Order of two Bloch levels at Y in a rectangular lattice with plane group p2mm

A particle in the infinite continuum has H = −∇² + V, with

V = −0.2 C₁ + 0.2 C₂ − 0.1 C₃
C₁ = cos y
C₂ = cos x
C₃ = cos x cos y

The coordinates are the phases bᵢ·r of the cell's reciprocal basis, so ∇² = ∂x² + 0.5∂y², with energies in units of ħ²b₁²/2m. Reciprocal vectors G = (h, j) have integer entries, and |G|² = h² + 0.5j².

At Bloch vector k = (0, 1/2), sector A is even under (x, y) → (−x, y), and odd under (−x, −y). Sector B is even under (−x, y) and (x, −y). Bound their lowest levels, E_A and E_B, and Δ = E_B − E_A.

Bounds are rounded outwards (lower ones down, upper ones up). Percentages and bounds on Δ come from the printed numbers.

Term by term V ≥ −(0.2×1 + 0.2×1 + 0.1×1) = −0.5, and subdividing the cell proves V ≥ v = −0.301.

Sector A has symmetrized waves of kinetic energy 0.125, 1.125, 1.125, …, of which six are needed.

function | kinetic energy t | mean square
f₁ = sin(y/2) | 0.125 | 1/2
f₂ = cos x sin(y/2) | 1.125 | 1/4
f₃ = sin(3y/2) | 1.125 | 1/2
f₄ = cos x sin(3y/2) | 2.125 | 1/4
f₅ = cos 2x sin(y/2) | 4.125 | 1/4
f₆ = cos 2x sin(3y/2) | 5.125 | 1/4

C₁f₁ = −(1/2) f₁ + (1/2) f₃
C₂f₁ = f₂
C₃f₁ = −(1/2) f₂ + (1/2) f₄
Vf₁ = 0.1 f₁ + 0.25 f₂ − 0.1 f₃ − 0.05 f₄
C₁f₂ = −(1/2) f₂ + (1/2) f₄
C₂f₂ = (1/2) f₁ + (1/2) f₅
C₃f₂ = −(1/4) f₁ + (1/4) f₃ − (1/4) f₅ + (1/4) f₆
Vf₂ = 0.125 f₁ + 0.1 f₂ − 0.025 f₃ − 0.1 f₄ + 0.125 f₅ − 0.025 f₆

So f₁ has energy θ = 0.125 + 0.1 = 0.225, and squared couplings (after normalization) w₂ = 0.25²/2 = 0.03125, w₃ = 0.1² = 0.01 and w₄ = 0.05²/2 = 0.00125. Orthogonal to f₁ and f₂, H ≥ t + v ≥ 1.125 − 0.301 = 0.824. So E = 0.1809 is a lower bound if the Schur complement of H − E on f₁ and f₂ is nonnegative. Each other function lowers that by at most the product of its couplings over t + v − E, which leaves 1/2 × [[a, b], [b, c]], with
a = 0.0441 − 0.01/0.6431 − 0.00125/1.6431 ≥ 0.02778
c = 0.52205 − 0.000625/0.6431 − 0.005/1.6431 − 0.0078125/3.6431 − 0.0003125/4.6431 ≥ 0.51582
|b| = |0.125 − 0.0025/0.6431 − 0.0025/1.6431| ≤ 0.1196
As a > 0 and ac ≥ b², E_A ≥ 0.1809. From above, f₁ + u f₂ has energy (0.225 + 0.25 u + 0.6125 u²)/(1 + 0.5 u²), and u = −0.24 gives E_A ≤ 0.1947.

Sector B starts at t = 0.125, 1.125, 1.125, …, of which six are needed.

function | t | mean square
g₁ = cos(y/2) | 0.125 | 1/2
g₂ = cos x cos(y/2) | 1.125 | 1/4
g₃ = cos(3y/2) | 1.125 | 1/2
g₄ = cos x cos(3y/2) | 2.125 | 1/4
g₅ = cos 2x cos(y/2) | 4.125 | 1/4
g₆ = cos 2x cos(3y/2) | 5.125 | 1/4

C₁g₁ = (1/2) g₁ + (1/2) g₃
C₂g₁ = g₂
C₃g₁ = (1/2) g₂ + (1/2) g₄
Vg₁ = −0.1 g₁ + 0.15 g₂ − 0.1 g₃ − 0.05 g₄
C₁g₂ = (1/2) g₂ + (1/2) g₄
C₂g₂ = (1/2) g₁ + (1/2) g₅
C₃g₂ = (1/4) g₁ + (1/4) g₃ + (1/4) g₅ + (1/4) g₆
Vg₂ = 0.075 g₁ − 0.1 g₂ − 0.025 g₃ − 0.1 g₄ + 0.075 g₅ − 0.025 g₆

Here θ = 0.125 − 0.1 = 0.025, and w₂ = 0.15²/2 = 0.01125, w₃ = 0.1² = 0.01 and w₄ = 0.05²/2 = 0.00125. Keeping g₁ and g₂, with E = 0.0023 below 1.125 − 0.301:
a = 0.0227 − 0.01/0.8217 − 0.00125/1.8217 ≥ 0.00984
c = 0.51135 − 0.000625/0.8217 − 0.005/1.8217 − 0.0028125/3.8217 − 0.0003125/4.8217 ≥ 0.50704
|b| = |0.075 − 0.0025/0.8217 − 0.0025/1.8217| ≤ 0.07059
As a > 0 and ac ≥ b², E_B ≥ 0.0023. From above, g₁ + u g₂ has energy (0.025 + 0.15 u + 0.5125 u²)/(1 + 0.5 u²), and u = −0.15 gives E_B ≤ 0.0139.

So far −0.1924 ≤ Δ ≤ −0.167, which already puts B lower. Now let P project on a sector's n functions of least kinetic energy, listed above or not. Ritz's upper bound ignores the rest. Schur's lower bound keeps the couplings to them, but lowers V to −0.301 among them. Aronszajn's lowers W = V + 0.301 ≥ 0 to WP(PWP)⁻¹PW, and also bounds the second level, which Temple's inequality needs.

sector | n | Ritz (upper) | Schur | Aronszajn | Temple | (upper − best lower)/splitting | time
A | 1 | 0.225 | 0.161 | 0.169 | 0.154 | 31% | 3 ms
A | 3 | 0.18553 | 0.18535 | 0.18535 | 0.18490 | 0.10% | 3 ms
A | 7 | 0.1853716 | 0.1853683 | 0.1853683 | 0.1853550 | 0.0018% | 3 ms
B | 1 | 0.025 | −0.002 | 0.001 | −0.004 | 13% | 3 ms
B | 3 | 0.00567 | 0.00552 | 0.00553 | 0.00535 | 0.078% | 3 ms
B | 7 | 0.0055443 | 0.0055424 | 0.0055424 | 0.0055356 | 0.0011% | 3 ms

Hence −0.1798292 ≤ Δ ≤ −0.1798240, and B is lower. Among all the levels at this k (uncertified), E_A is band 2 and E_B is band 1.

First-order perturbation theory gives Δ = −0.2. Second order gives 0.225 − 0.04125/1 − 0.00125/2 ≈ 0.18313 for A, which is provably too low, by about 1.2% of |Δ|. For B it gives 0.025 − 0.02125/1 − 0.00125/2 ≈ 0.00313, which is provably too low, by about 1.3% of |Δ|.

Against E_A ≈ 0.1853685 (from a more precise calculation), at n = 3 the Ritz value, 0.1855221, is 0.0001536 too high and the Schur bound, 0.1853513, is 0.0000172 too low. The omitted part of the state has mean kinetic energy 3.6 and mean potential 0.05 (uncertified), where the bound assumes −0.301. Giving every omitted function the least of their kinetic energies, 2.125, makes the Schur bound 0.1851766, which multiplies its error by 11. Using the floor −0.5 instead makes the Schur bound 0.1853397, which multiplies its error by 1.7.